Choosing moments to bound the energy of p-xylylene in the Hubbard model

The molecule is C₈H₈, with the SMILES C=C1C=CC(=C)C=C1. Its eight carbons, numbered in that order, have one π orbital each, and the eight bonds are 1–2–3–4–5–6, 7–8, 2–8 and 5–7. The Hamiltonian is H = −Σ tᵢⱼhᵢⱼ + U Σ nᵢ↑nᵢ↓, where hᵢⱼ = Σσ (c†ᵢσ cⱼσ + h.c.) hops along a bond. The hopping tᵢⱼ is 0.9 on 2–3, 2–8, 4–5 and 5–7, and 1.1 on the other bonds, with U = 8.

E₀ is the lowest energy of this finite lattice model with eight π electrons. Which of nine families of constraints raise a lower bound on it most cheaply?

Bounds are rounded outwards (lower ones down, upper ones up), and in the table of candidates, shares between 1.5% and 2% are rounded down. Unless stated otherwise, gaps and percentages come from the printed numbers.

The Hückel levels are ±2.134, ±1.461, ±1.100 and ±0.427, so eight free electrons close a shell below a gap of 0.854, at a total of −10.24. With the interaction, the best determinant found, which breaks spin symmetry with |n↑ − n↓| up to 0.96, gives E₀ ≤ −1.9848, and a Lanczos vector of spin 0 over 4900 determinants gives E₀ ≤ −2.7727. Their difference, 0.7879, serves as the correlation energy.

A ground state makes the matrix ⟨A†B⟩ positive semidefinite for A, B in any list of operators, and has ⟨A†(Σnᵢ − 8)⟩ = 0, so the least ⟨H⟩ under these conditions is a lower bound. The first list has 1, cᵢσ, nᵢ, nᵢ↑nᵢ↓, cᵢ↑cᵢ↓, the spins Sᵢ and their adjoints. Averaging over spin rotations, particle–hole conjugation and the four permutations of the atoms that preserve H leaves 54 unknown moments, and the bound is −10.2435, which up to rounding is no better than dropping the interaction. No state has the optimal moments found. They make atom 2 empty, single and double with probabilities p₀ = 0.000, p₁ = 1.000 and p₂ = 0.000, for which Cauchy–Schwarz limits √(⟨h₁₂⟩² + ⟨h₂₃⟩² + ⟨h₂₈⟩²) to √(8p₁)(√p₀ + √p₂) = 0.00, yet they have √(1.660² + 0.775² + 0.775²) = 1.99.

At atom 2 the equations of motion are
  [c₂↑, H] = −1.1c₁↑ − 0.9c₃↑ − 0.9c₈↑ + 8n₂↓c₂↑,
  [n₂↓c₂↑, H] = 8n₂↓c₂↑ − 1.1(n₂↓c₁↑ − S⁻₂c₁↓ + c†₁↓c₂↑c₂↓) − 0.9(n₂↓c₃↑ − S⁻₂c₃↓ + c†₃↓c₂↑c₂↓) − 0.9(n₂↓c₈↑ − S⁻₂c₈↓ + c†₈↓c₂↑c₂↓).
They suggest some of these nine candidates, each taken together with adjoints, spin-rotated images and i ↔ j:
- Hubbard operators: nᵢ↓cᵢ↑ on the 8 atoms
- spin-flip hops: c†ᵢ↑cⱼ↓ on the 8 bonds
- triplet pairs: cᵢ↑cⱼ↑ on the 8 bonds
- spin-dressed electrons: Sᶻᵢcⱼ↑ + S⁻ᵢcⱼ↓ on the 8 bonds
- pair-dressed holes: c†ⱼ↓cᵢ↑cᵢ↓ on the 8 bonds
- electron triples: cᵢ↑cᵢ↓cⱼ↑ on the 8 bonds
- exchange operators: Sᵢ·Sⱼ on the 8 bonds
- distant spin dressings: Sᶻᵢcₖ↑ + S⁻ᵢcₖ↓ on the 10 pairs i, k two bonds apart
- three-site operators: the spin-½ parts of c†cc, one factor per atom, on the 10 connected triples

Each round tries every candidate left. The table gives the share of the remaining gap that it closes, and in brackets the moments that it adds. Of those that close at least 2% and a third of the round's largest share, the best per added moment is kept. A row ends when its family is kept. We stop after six rounds. Figures for sets whose bounds aren't printed use unrounded values.

candidate | round 1 | round 2 | round 3 | round 4 | round 5 | round 6
Hubbard operators | 91% (14)
spin-flip hops | 5% (20) | 0% (20) | 20% (20) | 1% (20) | 0.4% (2) | 1% (2)
triplet pairs | 0% (10) | 0% (10) | 0% (10) | 0% (10) | 0% (1) | 0% (1)
spin-dressed electrons | 0% (32) | 60% (42)
pair-dressed holes | 65% (27) | 6% (40) | 1.7% (64) | 5% (84) | 12% (125)
electron triples | 0% (24) | 0% (21) | 0% (21) | 0% (21) | 2% (10) | 9% (10)
exchange operators | 0% (23) | 0% (23) | 0% (23) | 0% (23) | 0% (23) | 0% (23)
distant spin dressings | 0% (42) | 22% (57) | 67% (87)
three-site operators | 0% (215) | 13% (250) | 63% (328) | 25% (399)

round | added | moments | largest block | seconds for the kept set | E₀ ≥ | gap/correlation energy
1 | Hubbard operators | 68 | 6 | 0.06 | −3.4580 | 87%
2 | spin-dressed electrons | 110 | 11 | 0.1 | −3.0439 | 34%
3 | distant spin dressings | 197 | 16 | 0.2 | −2.8634 | 12%
4 | three-site operators | 596 | 31 | 1.2 | −2.8406 | 8.6%
5 | pair-dressed holes | 721 | 36 | 1.5 | −2.8327 | 7.6%
6 | electron triples | 731 | 36 | 1.6 | −2.8275 | 7.0%

The spin-dressed electrons work together with the Hubbard operators: they raise the bound by under 0.001 in round 1, but by 0.4141 in round 2. Once the Hubbard operators are in, the gain from pair-dressed holes falls from 4.884 to 0.039. Leaving one family out of the final set multiplies its gap by 9.5 (Hubbard operators), 6.3 (spin-dressed electrons), 1.38 (distant spin dressings), 1.47 (three-site operators), 1.21 (pair-dressed holes) and 1.09 (electron triples).

Here are some uncertified moments of the optima found, beside the symmetry-averaged trial state's. Spin correlations are left out where the energy needn't fix them yet.

moment | round 1 | round 2 | round 6 | trial state
⟨n₁↑n₁↓⟩ | 0.026 | 0.027 | 0.029 | 0.030
⟨n₂↑n₂↓⟩ | 0.055 | 0.051 | 0.047 | 0.046
⟨n₃↑n₃↓⟩ | 0.041 | 0.040 | 0.040 | 0.039
⟨h₁₂⟩ | 0.856 | 0.827 | 0.849 | 0.898
⟨h₂₃⟩ | 0.635 | 0.520 | 0.410 | 0.350
⟨h₃₄⟩ | 0.866 | 0.865 | 0.900 | 0.906
⟨S₁·S₂⟩ | – | −0.561 | −0.572 | −0.621
⟨S₂·S₃⟩ | – | −0.343 | −0.191 | −0.146
⟨S₃·S₄⟩ | – | −0.591 | −0.611 | −0.626

The mean occupations per one-electron orbital, each rounded on its own, are:

level | round 1 | round 2 | round 6 | trial state
−2.134 | 1.730 | 1.642 | 1.595 | 1.591
−1.461 | 1.590 | 1.537 | 1.499 | 1.478
−1.100 | 1.482 | 1.482 | 1.484 | 1.473
−0.427 | 1.209 | 1.263 | 1.304 | 1.318
0.427 | 0.791 | 0.737 | 0.695 | 0.682
1.100 | 0.518 | 0.518 | 0.516 | 0.527
1.461 | 0.410 | 0.463 | 0.501 | 0.522
2.134 | 0.270 | 0.358 | 0.406 | 0.409

With the multipliers checked in interval arithmetic, the families kept give −2.8275 ≤ E₀ ≤ −2.7727. For other values of U, here is the bracket with the first list and Hubbard operators, and the share of it that one more family closes.

U | 1 | 2 | 4 | 16
E₀ ≤ | −8.413 | −6.914 | −4.800 | −1.450
E₀ ≥ | −8.507 | −7.204 | −5.402 | −1.927
spin-flip hops | 0% | 0% | 0% | 0%
triplet pairs | 0% | 0% | 0% | 0%
spin-dressed electrons | 58% | 59% | 58% | 63%
pair-dressed holes | 15% | 12% | 8% | 3%
electron triples | 0% | 0% | 0% | 0%
exchange operators | 0% | 0% | 0% | 0%
distant spin dressings | 42% | 39% | 31% | 11%
three-site operators | 17% | 18% | 17% | 6%